Which rows of the Q and G conditions a lower bound can do without

Example 1: triplet malonaldehyde enol, in the valence orbitals of 6-31G

Triplet malonaldehyde enol (C₃H₄O₂, SMILES O=C/C=C\O, with its heavy atoms numbered from the left). Its nuclei are fixed at these points, in Å:
O1 −0.011 −0.234 −2.291
C2 −0.035 −0.255 −1.041
C3 0.014 0.78 −0.106
C4 −0.007 0.56 1.266
O5 0.056 −0.723 1.751
H6 0.065 −1.24 −0.538
H7 0.163 1.781 −0.48
H8 −0.154 1.369 1.961
H9 −0.275 −0.758 2.654
We keep 28 electrons in 24 localized ROHF/6-31G valence orbitals of the triplet, freeze 10 core electrons and leave out everything beyond the span of the intrinsic atomic orbitals (built on a minimal ANO-RCC basis). Filled in Hartree–Fock: 1 = sp(O1), 2 = p(O1), 3 = σ(O1–C2), 4 = π(O1–C2–C3), 5 = σ(C2–C3), 6 = σ(C2–H6), 7 = σ(C3–C4), 8 = σ(C3–H7), 9 = σ(C4–O5), 10 = σ(C4–H8), 11 = sp(O5), 12 = p(O5), 13 = σ(O5–H9). Half filled: 14 = p(O1) − p(C3), 15 = p(C4). Empty: 16 = σ*(O1–C2), 17 = π*(O1–C2–C3), 18 = σ*(C2–C3), 19 = σ*(C2–H6), 20 = σ*(C3–C4), 21 = σ*(C3–H7), 22 = σ*(C4–O5), 23 = σ*(C4–H8), 24 = σ*(O5–H9).

H is the Hamiltonian in these orbitals, defined by its integrals rounded to doubles, and E₀ is its lowest triplet energy, in this finite basis and not the continuum. Energies are in millihartree, measured from the Hartree–Fock energy, rounded to −265.38986 hartree. Hartree–Fock means the solution that our iterations reach, which need not be the lowest. Bounds are proved, rounding errors included, and other numbers are only computed. The bounds are rounded outwards, and the windows between them come from the printed numbers, as do percentages. A solve can stop short of its optimum, usually by under 0.1 millihartree, so two solves of the same program can differ slightly.

A lower bound L comes from a semidefinite program that writes H − L as a sum of squares, plus terms that vanish at this electron number and spin. The P, Q and G conditions supply the squares O†O in which O is a sum of terms a_p a_q (P), of terms a†_p a†_q (Q), or of terms a†_p a_q and a constant (G). The T2′ condition supplies (C + u)†(C + u) + (C + v)(C + v)†, whose three-body parts cancel. Here C is a sum of cubic terms a†_p a_q a_r, and u and v are sums of single annihilators. We take the state with S_z = S, and use the terms of T2′ that change S_z by ½. The dual program minimizes the energy over one- and two-electron density matrices that give the vanishing terms a zero mean and no allowed square a negative one. No real state need have these relaxed density matrices. A square's mean is a quadratic form in its coefficients, so each condition says that this form's matrix has no negative eigenvalue. To write it, we normal-order the terms with respect to Hartree–Fock, and count distinct products of spin-orbital operators as orthonormal.

An upper bound comes from a trial state, for which we try two or more choices of orbitals and starting point, suggested by a rough solve with T2′, and keep the most promising. Apart from the bound, we compute the state's second-order perturbation correction, from a random sample of its terms if there are too many to sum.

A selected-CI trial state of about 1.8 million determinants in natural orbitals gives E₀ ≤ −265.5, and second-order perturbation theory would lower its energy by 10.6. P, Q and G give E₀ ≥ −382.8, so the window between the bounds is 117.3 wide.

We also impose T2′ on the 9450 index triples pqr with at least two indices occupied in the mean field, and keep it throughout this search. Then E₀ ≥ −305.7, a window of 40.2.

Each of P, Q and G splits into blocks by the spin of O, with a row for each of its orthonormal two-operator terms. The table describes an optimal certificate, apart from its T2′ squares. A block's weight is the sum of its squared coefficients, its rank counts the orthogonal squares that weigh over 1 millihartree, and its slack is the mean of its squares in the trial state. With T2′, the ranks can depend on how many squares our solver starts with, and need not be what the optimum requires.
block | rows | rank | weight | slack
same-spin P | 552 | 36 | 180 | 0.0
opposite-spin P | 576 | 63 | 2600 | 2.2
same-spin Q | 552 | 39 | 1500 | 0.2
opposite-spin Q | 576 | 63 | 8900 | 2.6
spin-conserving G | 1152 | 72 | 13000 | 14.3
spin-flip G | 1152 | 42 | 1500 | 0.8

We now remove rows from Q and G, to make the program smaller. We sort the orbitals into classes: c = 2, 14 (most correlated, with an occupation in the trial state more than 0.3 from Hartree–Fock's); f = 1, 3–13 (other filled); h = 15 (other half filled); e = 16–24 (empty). The rows c†e of G are the terms a†_p a_q with p in c and q in e, the rows c†e† of Q are the terms a†_p a†_q, and ∗ is any orbital. Each round tries several removals, solves each roughly to find its loss, and keeps the one that loses least per row. We then solve that one accurately, so its bound can differ a little from what the loss suggests. Before solving, we find the rows' weight in the present certificate, and their deletion cost: the mean that the squares would have at the relaxed density matrices, where they now vanish, if we just deleted those terms.

A round's candidates are all such sets of rows, each within one block, that hold over 3.5% of the rows left in Q and G, counting as one any that would remove the same pairs of orbitals from the same block. If we have more than eight to choose from, we try the four with the lowest value of (deletion cost + 0.01 × weight + 0.3)/rows^1.5, and four others at random. We leave out of the tables any whose solve doesn't converge. We stop after 11 rounds, or sooner if our losses reach half the window of P, Q and G, or if a round has fewer than four removals to compare.

Round 1, with 3432 rows of Q and G. We try 8 of the 28 candidates.
removal | rows | weight | deletion cost
(a) e†∗† from same-spin Q | 342 | 500 | 0.33
(b) f†∗† from opposite-spin Q | 432 | 8500 | 30.8
(c) e†∗† from opposite-spin Q | 351 | 330 | 32.0
(d) ∗†∗† from opposite-spin Q | 576 | 8900 | 0.00
(e) ∗†∗ from spin-conserving G | 1152 | 13000 | 2.0
(f) f†f from spin-flip G | 288 | 71 | 0.27
(g) ∗†f from spin-flip G | 576 | 81 | 7.3
(h) ∗†∗ from spin-flip G | 1152 | 1500 | 0.00
Losses (here and below, from the unrounded bounds), smallest first: (f) 0.13, (a) 0.14, (g) 0.77, (h) 0.88, (c) 6.9, (b) 7.4, (d) 7.5, (e) 2590.
We remove (a), which leaves E₀ ≥ −305.9, a window of 40.4.

Round 2, with 3090 rows of Q and G. We try 8 of the 26 candidates.
removal | rows | weight | deletion cost
(a) e†∗† from opposite-spin Q | 351 | 310 | 31.5
(b) f†f from spin-conserving G | 288 | 3300 | 62.8
(c) f†∗ from spin-conserving G | 576 | 9200 | 166
(d) f†f from spin-flip G | 288 | 73 | 0.28
(e) f†∗ from spin-flip G | 576 | 1300 | 8.3
(f) e†∗ from spin-flip G | 432 | 120 | 8.2
(g) ∗†f from spin-flip G | 576 | 84 | 7.3
(h) ∗†∗ from spin-flip G | 1152 | 1500 | 0.00
Losses, smallest first: (d) 0.16, (g) 0.80, (e) 0.91, (f) 0.92, (h) 0.92, (a) 6.9, (b) 420, (c) 1010.
We remove (d), which leaves E₀ ≥ −306.0, a window of 40.5.

Round 3, with 2802 rows of Q and G. We try 8 of the 25 candidates.
removal | rows | weight | deletion cost
(a) ∗†∗† from same-spin Q | 210 | 470 | 0.00
(b) f†f† from opposite-spin Q | 144 | 6800 | 26.2
(c) f†e† from opposite-spin Q | 216 | 240 | 1.6
(d) f†f from spin-conserving G | 288 | 3300 | 63.1
(e) f†∗ from spin-flip G | 288 | 1000 | 7.4
(f) e†e from spin-flip G | 162 | 70 | 0.74
(g) e†∗ from spin-flip G | 432 | 78 | 7.3
(h) ∗†∗ from spin-flip G | 864 | 1200 | 0.00
Losses, smallest first: (a) 0.14, (e) 0.75, (g) 0.76, (h) 0.76, (f) 0.77, (c) 1.2, (b) 6.7, (d) 431.
We remove (a), which leaves E₀ ≥ −306.1, a window of 40.6.

Round 4, with 2592 rows of Q and G. We try 8 of the 27 candidates.
removal | rows | weight | deletion cost
(a) f†∗† from opposite-spin Q | 432 | 8000 | 30.1
(b) f†f from spin-conserving G | 288 | 3400 | 63.1
(c) ∗†c from spin-conserving G | 96 | 470 | 34.3
(d) c†∗ from spin-flip G | 96 | 31 | 0.41
(e) e†e from spin-flip G | 162 | 70 | 0.74
(f) e†∗ from spin-flip G | 432 | 77 | 7.3
(g) ∗†c from spin-flip G | 96 | 6.0 | 0.50
(h) ∗†∗ from spin-flip G | 864 | 1200 | 0.00
Losses, smallest first: (g) 0.14, (d) 0.16, (h) 0.76, (e) 0.76, (f) 0.76, (a) 7.3, (c) 29.0, (b) 432.
We remove (h), which leaves E₀ ≥ −306.9, a window of 41.4.

Round 5, with 1728 rows of Q and G. We try 8 of the 18 candidates.
removal | rows | weight | deletion cost
(a) f†f† from opposite-spin Q | 144 | 6700 | 26.4
(b) f†e† from opposite-spin Q | 216 | 200 | 1.5
(c) e†∗† from opposite-spin Q | 351 | 260 | 31.5
(d) ∗†∗† from opposite-spin Q | 576 | 8300 | 0.00
(e) e†e from spin-conserving G | 162 | 2500 | 65.2
(f) e†∗ from spin-conserving G | 432 | 2600 | 169
(g) ∗†c from spin-conserving G | 96 | 480 | 34.3
(h) ∗†∗ from spin-conserving G | 1152 | 13000 | 2.0
Losses, smallest first: (b) 1.1, (a) 6.8, (c) 6.9, (d) 7.8, (g) 30.4, (e) 3060, (f) 3060, (h) 3060.
We remove (b), which leaves E₀ ≥ −308.0, a window of 42.5.

Round 6, with 1512 rows of Q and G. We try 8 of the 17 candidates.
removal | rows | weight | deletion cost
(a) c†∗† from opposite-spin Q | 92 | 1000 | 2.0
(b) e†∗† from opposite-spin Q | 135 | 47 | 27.7
(c) ∗†∗† from opposite-spin Q | 360 | 6700 | 0.00
(d) f†f from spin-conserving G | 288 | 3500 | 65.8
(e) f†e from spin-conserving G | 216 | 6400 | 88.3
(f) e†e from spin-conserving G | 162 | 2500 | 66.5
(g) ∗†f from spin-conserving G | 576 | 3700 | 161
(h) ∗†∗ from spin-conserving G | 1152 | 14000 | 2.1
Losses, smallest first: (a) 3.4, (b) 5.8, (c) 6.6, (e) 257, (d) 509, (g) 711, (f) 3690, (h) 3730.
We remove (c), which leaves E₀ ≥ −314.7, a window of 49.2.

Round 7, with 1152 rows of Q and G. We try 8 of the 15 candidates.
removal | rows | weight | deletion cost
(a) f†f from spin-conserving G | 288 | 3800 | 68.9
(b) f†∗ from spin-conserving G | 576 | 12000 | 174
(c) h†∗ from spin-conserving G | 48 | 280 | 12.4
(d) e†e from spin-conserving G | 162 | 2500 | 69.4
(e) e†∗ from spin-conserving G | 432 | 2600 | 173
(f) ∗†f from spin-conserving G | 576 | 4000 | 163
(g) ∗†h from spin-conserving G | 48 | 370 | 12.2
(h) ∗†∗ from spin-conserving G | 1152 | 16000 | 2.3
Losses, smallest first: (g) 8.1, (c) 19.8, (a) 529, (f) 730, (b) 1240, (e) 5870, (h) 5880, (d) 5890.
We remove (g), which leaves E₀ ≥ −322.8, a window of 57.3.

Round 8, with 1104 rows of Q and G. We try 8 of the 14 candidates.
removal | rows | weight | deletion cost
(a) c†f from spin-conserving G | 48 | 64 | 12.9
(b) f†f from spin-conserving G | 288 | 4100 | 109
(c) f†e from spin-conserving G | 216 | 7900 | 87.1
(d) f†∗ from spin-conserving G | 552 | 12000 | 204
(e) e†f from spin-conserving G | 216 | 79 | 76.8
(f) e†e from spin-conserving G | 162 | 3000 | 126
(g) ∗†f from spin-conserving G | 576 | 4300 | 197
(h) ∗†∗ from spin-conserving G | 1104 | 17000 | 1.8
Losses, smallest first: (a) 11.4, (e) 55.7, (c) 304, (b) 595, (g) 800, (d) 1280, (f) 5860, (h) 5860.
We remove (a), which leaves E₀ ≥ −334.2, a window of 68.7.

Round 9, with 1056 rows of Q and G. We try 8 of the 13 candidates.
removal | rows | weight | deletion cost
(a) c†∗ from spin-conserving G | 44 | 890 | 47.9
(b) f†f from spin-conserving G | 288 | 4000 | 118
(c) f†e from spin-conserving G | 216 | 7500 | 80.6
(d) f†∗ from spin-conserving G | 552 | 12000 | 207
(e) e†f from spin-conserving G | 216 | 74 | 71.9
(f) ∗†f from spin-conserving G | 528 | 4100 | 194
(g) ∗†e from spin-conserving G | 432 | 11000 | 217
(h) ∗†∗ from spin-conserving G | 1056 | 16000 | 1.6
Losses, smallest first: (e) 55.6, (a) 87.7, (c) 306, (b) 598, (f) 788, (d) 1290, (g) 5840, (h) 5850.
We remove (e), which leaves E₀ ≥ −389.7, a window of 124.2.

In all, removing 76% of the rows of Q and G has taken the window from 40.2 to 124.2.

Example 2: the radical cation of methanediol with its C–O3 bond stretched to 1.55 Å, in 6-31G

The definitions and methods carry over from above, with every symbol now referring to this example.

CH₄O₂⁺, the radical cation of methanediol (SMILES OCO, with its heavy atoms numbered from the left), with its C–O3 bond stretched from 1.34 to 1.55 Å. Its nuclei are fixed at these points, in Å:
O1 −0.123 1.23 0
C 0.504 0.058 0
O3 −0.43 −1.179 0
H4 −1.101 1.178 0
H5 1.257 0.063 0.855
H6 1.257 0.063 −0.855
H7 −0.015 −2.059 0
We keep 19 electrons in 32 localized ROHF/6-31G orbitals of the doublet, and freeze 6 core electrons. Filled in Hartree–Fock: 1 = sp(O1), 2 = pz(O1), 3 = σ(O1–C), 4 = σ(O1–H4), 5 = σ(C–O3), 6 = σ(C–H5), 7 = σ(C–H6), 8 = sp(O3), 9 = σ(O3–H7). Half filled: 10 = pz(O3). Empty: 11 = σ*(O1–C), 12 = σ*(O1–H4), 13 = σ*(C–O3), 14 = σ*(C–H5), 15 = σ*(C–H6), 16 = σ*(O3–H7). Outer (empty, and beyond the valence shells): 17–20 = s, px, py, pz on O1; 21–24 = s, px, py, pz on C; 25–28 = s, px, py, pz on O3; 29 = s on H4; 30 = s on H5; 31 = s on H6; 32 = s on H7.

H is the Hamiltonian in these orbitals, defined by its integrals rounded to doubles, and E₀ is its lowest doublet energy, in this finite basis and not the continuum. Energies are in millihartree, measured from the Hartree–Fock energy, rounded to −189.41976 hartree.

We take the state with S_z = S.

A selected-CI trial state of about 1 million determinants in natural orbitals gives E₀ ≤ −351.6, and second-order perturbation theory would lower its energy by 13.9. P, Q and G give E₀ ≥ −477.1, so the window between the bounds is 125.5 wide.

The table describes an optimal certificate.
block | rows | rank | weight | slack
same-spin P | 992 | 372 | 24000 | 7.4
opposite-spin P | 1024 | 446 | 30000 | 14.1
same-spin Q | 992 | 16 | 650 | 1.7
opposite-spin Q | 1024 | 42 | 3300 | 10.6
spin-conserving G | 2048 | 377 | 49000 | 77.5
spin-flip G | 2048 | 279 | 13000 | 13.9

We now remove rows from Q and G, to make the program smaller. We sort the orbitals into classes: f = 1–9 (filled); h = 10 (half filled); e = 11–32 (empty). The rows f†e of G are the terms a†_p a_q with p in f and q in e, the rows f†e† of Q are the terms a†_p a†_q, and ∗ is any orbital.

With P, Q and G alone, we pass over any candidate that has 30% or more of the weight that Q and G began with.

Round 1, with 6112 rows of Q and G. We try 8 of the 26 candidates.
removal | rows | weight | deletion cost
(a) f†e† from same-spin Q | 396 | 470 | 1.0
(b) f†∗† from same-spin Q | 486 | 650 | 0.53
(c) e†e† from same-spin Q | 462 | 0.3 | 0.25
(d) e†∗† from same-spin Q | 902 | 470 | 0.89
(e) ∗†∗† from same-spin Q | 992 | 650 | 0.00
(f) e†∗ from spin-conserving G | 1408 | 13000 | 427
(g) e†f from spin-flip G | 396 | 38 | 34.6
(h) e†∗ from spin-flip G | 1408 | 3600 | 41.0
Losses (here and below, from the unrounded bounds), smallest first: (c) 0.21, (a) 1.1, (d) 1.4, (b) 2.4, (e) 2.4, (g) 16.0, (h) 23.0, (f) 9120.
We remove (c), which leaves E₀ ≥ −477.3, a window of 125.7.

Round 2, with 5650 rows of Q and G. We try 8 of the 25 candidates.
removal | rows | weight | deletion cost
(a) f†e† from same-spin Q | 396 | 410 | 0.71
(b) f†∗† from same-spin Q | 486 | 570 | 0.24
(c) e†∗† from same-spin Q | 440 | 410 | 0.74
(d) ∗†∗† from same-spin Q | 530 | 580 | 0.00
(e) e†f from spin-conserving G | 396 | 310 | 296
(f) f†e from spin-flip G | 396 | 7900 | 35.5
(g) f†∗ from spin-flip G | 576 | 9200 | 41.1
(h) ∗†∗ from spin-flip G | 2048 | 13000 | 0.00
Losses, smallest first: (a) 0.96, (c) 1.1, (b) 2.2, (d) 2.2, (f) 18.9, (g) 23.1, (h) 25.0, (e) 1730.
We remove (a), which leaves E₀ ≥ −478.2, a window of 126.6.

Round 3, with 5254 rows of Q and G. We try 8 of the 21 candidates.
removal | rows | weight | deletion cost
(a) f†e† from opposite-spin Q | 396 | 320 | 5.9
(b) e†∗† from opposite-spin Q | 924 | 370 | 34.8
(c) ∗†∗† from opposite-spin Q | 1024 | 3300 | 0.00
(d) e†e from spin-conserving G | 968 | 13000 | 116
(e) f†∗ from spin-flip G | 576 | 9300 | 41.9
(f) e†e from spin-flip G | 968 | 3700 | 8.9
(g) ∗†e from spin-flip G | 1408 | 12000 | 45.4
(h) ∗†∗ from spin-flip G | 2048 | 14000 | 0.00
Losses, smallest first: (f) 7.5, (a) 7.8, (b) 20.9, (e) 23.0, (g) 24.2, (h) 24.9, (c) 32.2, (d) 8280.
We remove (f), which leaves E₀ ≥ −485.8, a window of 134.2.

Round 4, with 4286 rows of Q and G. We try 8 of the 22 candidates.
removal | rows | weight | deletion cost
(a) f†e† from opposite-spin Q | 396 | 860 | 6.5
(b) f†∗† from opposite-spin Q | 495 | 3600 | 30.8
(c) e†∗† from opposite-spin Q | 924 | 900 | 35.5
(d) ∗†∗† from opposite-spin Q | 1024 | 3800 | 0.00
(e) e†f from spin-conserving G | 396 | 320 | 308
(f) e†∗ from spin-conserving G | 1408 | 14000 | 437
(g) f†∗ from spin-flip G | 576 | 7300 | 33.0
(h) ∗†∗ from spin-flip G | 1080 | 7700 | 0.00
Losses, smallest first: (a) 9.8, (g) 17.0, (h) 17.4, (c) 23.9, (b) 33.8, (d) 36.2, (e) 1760, (f) 9790.
We remove (h), which leaves E₀ ≥ −503.1, a window of 151.5.

Round 5, with 3206 rows of Q and G. We try 8 of the 15 candidates.
removal | rows | weight | deletion cost
(a) ∗†∗† from same-spin Q | 134 | 120 | 0.00
(b) f†e† from opposite-spin Q | 396 | 670 | 7.9
(c) e†e† from opposite-spin Q | 484 | 39 | 37.3
(d) e†∗† from opposite-spin Q | 924 | 730 | 46.4
(e) ∗†∗† from opposite-spin Q | 1024 | 4500 | 0.00
(f) f†f from spin-conserving G | 162 | 7300 | 155
(g) e†e from spin-conserving G | 968 | 15000 | 123
(h) ∗†f from spin-conserving G | 576 | 7700 | 476
Losses, smallest first: (a) 1.4, (b) 10.3, (c) 17.1, (d) 23.8, (e) 37.9, (f) 9530, (g) 9820, (h) 10200.
We remove (a), which leaves E₀ ≥ −504.5, a window of 152.9.

Round 6, with 3072 rows of Q and G. We try 8 of the 14 candidates.
removal | rows | weight | deletion cost
(a) f†e† from opposite-spin Q | 396 | 650 | 7.9
(b) f†∗† from opposite-spin Q | 495 | 4200 | 39.7
(c) e†e† from opposite-spin Q | 484 | 38 | 36.8
(d) e†∗† from opposite-spin Q | 924 | 710 | 45.8
(e) ∗†∗† from opposite-spin Q | 1024 | 4400 | 0.00
(f) f†f from spin-conserving G | 162 | 7300 | 156
(g) e†e from spin-conserving G | 968 | 15000 | 123
(h) ∗†f from spin-conserving G | 576 | 7800 | 477
Losses, smallest first: (a) 10.5, (c) 16.7, (d) 23.5, (b) 37.5, (e) 39.7, (g) 9820, (f) 10900, (h) 11400.
We remove (d), which leaves E₀ ≥ −528.1, a window of 176.5.

Round 7, with 2148 rows of Q and G. We try 8 of the 12 candidates.
removal | rows | weight | deletion cost
(a) f†f† from opposite-spin Q | 81 | 350 | 0.37
(b) f†∗† from opposite-spin Q | 99 | 490 | 0.78
(c) ∗†∗† from opposite-spin Q | 100 | 620 | 0.00
(d) f†f from spin-conserving G | 162 | 8200 | 188
(e) e†f from spin-conserving G | 396 | 390 | 370
(f) e†e from spin-conserving G | 968 | 18000 | 149
(g) e†∗ from spin-conserving G | 1408 | 19000 | 538
(h) ∗†f from spin-conserving G | 576 | 8700 | 545
Losses, smallest first: (a) 11.0, (b) 14.2, (c) 16.1, (e) 2060, (f) 17200, (d) 20300, (h) 21700, (g) 24500.
We remove (a), which leaves E₀ ≥ −539.1, a window of 187.5.

Round 8, with 2067 rows of Q and G. There are 9 candidates.
removal | rows | weight | deletion cost
(a) f†f from spin-conserving G | 162 | 8800 | 194
(b) e†f from spin-conserving G | 396 | 390 | 368
(c) e†e from spin-conserving G | 968 | 18000 | 157
(d) e†∗ from spin-conserving G | 1408 | 19000 | 545
(e) ∗†f from spin-conserving G | 576 | 9300 | 556
Losses, smallest first: (b) 2050, (c) 17200, (d) 24500, (a) 33900, (e) 35800.
We remove (b), which leaves E₀ ≥ −2587.7, a window of 2236.1.

In all, removing 73% of the rows of Q and G has taken the window from 125.5 to 2236.1.